The order of the low levels of LiH₆⁷⁺ (centred hexagon, R = 1.5 bohr)

Two electrons move in the continuum around fixed nuclei: Li, H(2), H(3), H(4), H(5) and H(6) go round a regular hexagon, at a distance R from H(1) at its centre, where R = 1.5. In atomic units Ĥ = h₁ + h₂ + 1/r₁₂, with h = −∇²/2 − 1/r_H(1) − 3/r_Li − 1/r_H(2) − 1/r_H(3) − 1/r_H(4) − 1/r_H(5) − 1/r_H(6). Energies omit the nuclear repulsion, 9·1/1.5 + 3·3/1.5 + 4·1/2.598 + 2·3/2.598 + 2·1/3 + 3/3 ≈ 17.516. The point group is C2v, with H(1) at (0, 0, −0.33), Li at (0, 0, 1.17), H(2) at (0, 1.30, 0.42), H(3) at (0, 1.30, −1.08) and H(4) at (0, 0, −1.83) and the others placed by symmetry. Levels are numbered 1¹A₁, 2¹A₁, … in each sector. How much of their order can be proved?

Bounds are rounded outwards (lower ones down, upper ones up). Gaps come from the printed numbers.

The states of h below −2.57 are counted by the eigenvalues above 1 of its Birman–Schwinger kernel. Expanding that in 1428 Sturmians, with a bound on the rest, shows that eigenvalue number 15 is at most 0.988, so there are only 14: 7×a₁ + 4×b₂ + 2×b₁ + a₂. Gaussian orbitals |i⟩ approximate those, and 2×b₁ + 6×a₁ + 3×b₂ + a₂ more allow for correlation. Bounds on their residuals prove h ≥ Σ eᵢ|i⟩⟨i| − 2.57(1 − P), where P projects on all 26. These are the main ones used below, with their radius about the centre of charge, their mean inverse distance from each kind of centre (which shows where they sit) and their e:

orbital | √⟨r²⟩ | ⟨1/r_H(1)⟩ | ⟨1/r_Li⟩ | ⟨1/r_H(2)⟩ | ⟨1/r_H(3)⟩ | ⟨1/r_H(4)⟩ | e
1a₁ | 1.24 | 0.71 | 2.93 | 0.69 | 0.40 | 0.34 | −7.658
2a₁ | 1.14 | 1.39 | 0.81 | 0.69 | 0.67 | 0.65 | −5.422
1b₂ | 1.48 | 0.75 | 0.72 | 0.92 | 0.58 | 0.44 | −4.724
3a₁ | 1.68 | 0.77 | 0.67 | 0.62 | 0.66 | 0.99 | −4.169
1b₁ | 1.5 | 0.73 | 0.81 | 0.60 | 0.45 | 0.41 | −4.028
4a₁ | 1.8 | 0.85 | 0.65 | 0.76 | 0.55 | 0.43 | −3.784
2b₂ | 1.8 | 0.65 | 0.60 | 0.59 | 0.80 | 0.56 | −3.780

Without repulsion a configuration has its bare energy, the sum of its e. A state with an electron outside P is only known to lie above −7.658 − 2.57 = −10.228, a ceiling on every bound from these orbitals. Bazley's projection restores part of the repulsion: by Cauchy–Schwarz, 1/r₁₂ is at least the operator that is (Q r₁₂ Q)⁻¹ on a set Q of configurations and 0 elsewhere, so that replacement lowers every level. Here Q holds all 676 products, and the true Ĥ in the same space gives upper bounds (21 s). Each gap is relative to the level's distance below the one-electron ion at −7.655.

level | leading configuration (uncertified) | its bare energy | lower | upper | gap
1¹A₁ | (1a₁)² 94% | −7.658 − 7.658 = −15.316 | −13.808 | −13.658 | 2.5%
1³A₁ | 1a₁ 2a₁ 98% | −7.658 − 5.422 = −13.080 | −12.468 | −12.455 | 0.27%
2¹A₁ | 1a₁ 2a₁ 89% | −7.658 − 5.422 = −13.080 | −12.351 | −12.301 | 1.1%
1³B₂ | 1a₁ 1b₂ 96% | −7.658 − 4.724 = −12.382 | −11.756 | −11.738 | 0.44%
1¹B₂ | 1a₁ 1b₂ 94% | −7.658 − 4.724 = −12.382 | −11.715 | −11.687 | 0.69%
2³A₁ | 1a₁ 3a₁ 96% | −7.658 − 4.169 = −11.827 | −11.304 | −11.285 | 0.52%
3¹A₁ | 1a₁ 3a₁ 89% | −7.658 − 4.169 = −11.827 | −11.224 | −11.167 | 1.6%
1³B₁ | 1a₁ 1b₁ 95% | −7.658 − 4.028 = −11.686 | −11.016 | −10.997 | 0.57%
1¹B₁ | 1a₁ 1b₁ 90% | −7.658 − 4.028 = −11.686 | −10.966 | −10.935 | 0.95%
2³B₂ | 1a₁ 2b₂ 95% | −7.658 − 3.780 = −11.438 | −10.903 | −10.882 | 0.65%
3³A₁ | 1a₁ 4a₁ 96% | −7.658 − 3.784 = −11.442 | −10.875 | −10.852 | 0.72%
2¹B₂ | 1a₁ 2b₂ 90% | −7.658 − 3.780 = −11.438 | −10.862 | −10.822 | 1.3%
4¹A₁ | 1a₁ 4a₁ 94% | −7.658 − 3.784 = −11.442 | −10.852 | −10.823 | 0.92%

The same calculation puts every other level at −10.309 or above, so exactly 7·1 + 6·3 = 25 states lie lower, counting each level's spin and spatial degeneracy. The proved order is 1¹A₁ < 1³A₁ < 2¹A₁ < 1³B₂ < 1¹B₂ < 2³A₁ < 3¹A₁ < 1³B₁ < 1¹B₁ < 2³B₂ < {3³A₁, 2¹B₂, 4¹A₁}, with overlapping enclosures in braces.

Separate Temple–Lehmann bounds with correlated Gaussians narrow 1¹A₁ to [−13.6697728, −13.6696896], 1³A₁ to [−12.456841, −12.456426] and 1³B₂ to [−11.740254, −11.739728].

Where one configuration makes up at least half of both a triplet and a singlet of the same symmetry, the best of these enclosures test Hund's rule. The means are those of the pure configuration in each spin:

configuration | levels | ⟨r₁₂⟩ | ⟨1/r₁₂⟩ | singlet − triplet | lower level
1a₁ 2a₁ | 1³A₁, 2¹A₁ | 1.77, 1.66 | 0.648, 0.821 | [0.105426, 0.155841] | triplet
1a₁ 1b₂ | 1³B₂, 1¹B₂ | 1.72, 1.63 | 0.674, 0.766 | [0.024728, 0.053254] | triplet
1a₁ 3a₁ | 2³A₁, 3¹A₁ | 2.27, 2.22 | 0.548, 0.658 | [0.061, 0.137] | triplet
1a₁ 1b₁ | 1³B₁, 1¹B₁ | 1.61, 1.51 | 0.733, 0.855 | [0.031, 0.081] | triplet
1a₁ 2b₂ | 2³B₂, 2¹B₂ | 2.20, 2.16 | 0.559, 0.629 | [0.020, 0.081] | triplet
1a₁ 4a₁ | 3³A₁, 4¹A₁ | 1.93, 1.90 | 0.610, 0.672 | [0.000, 0.052] | undecided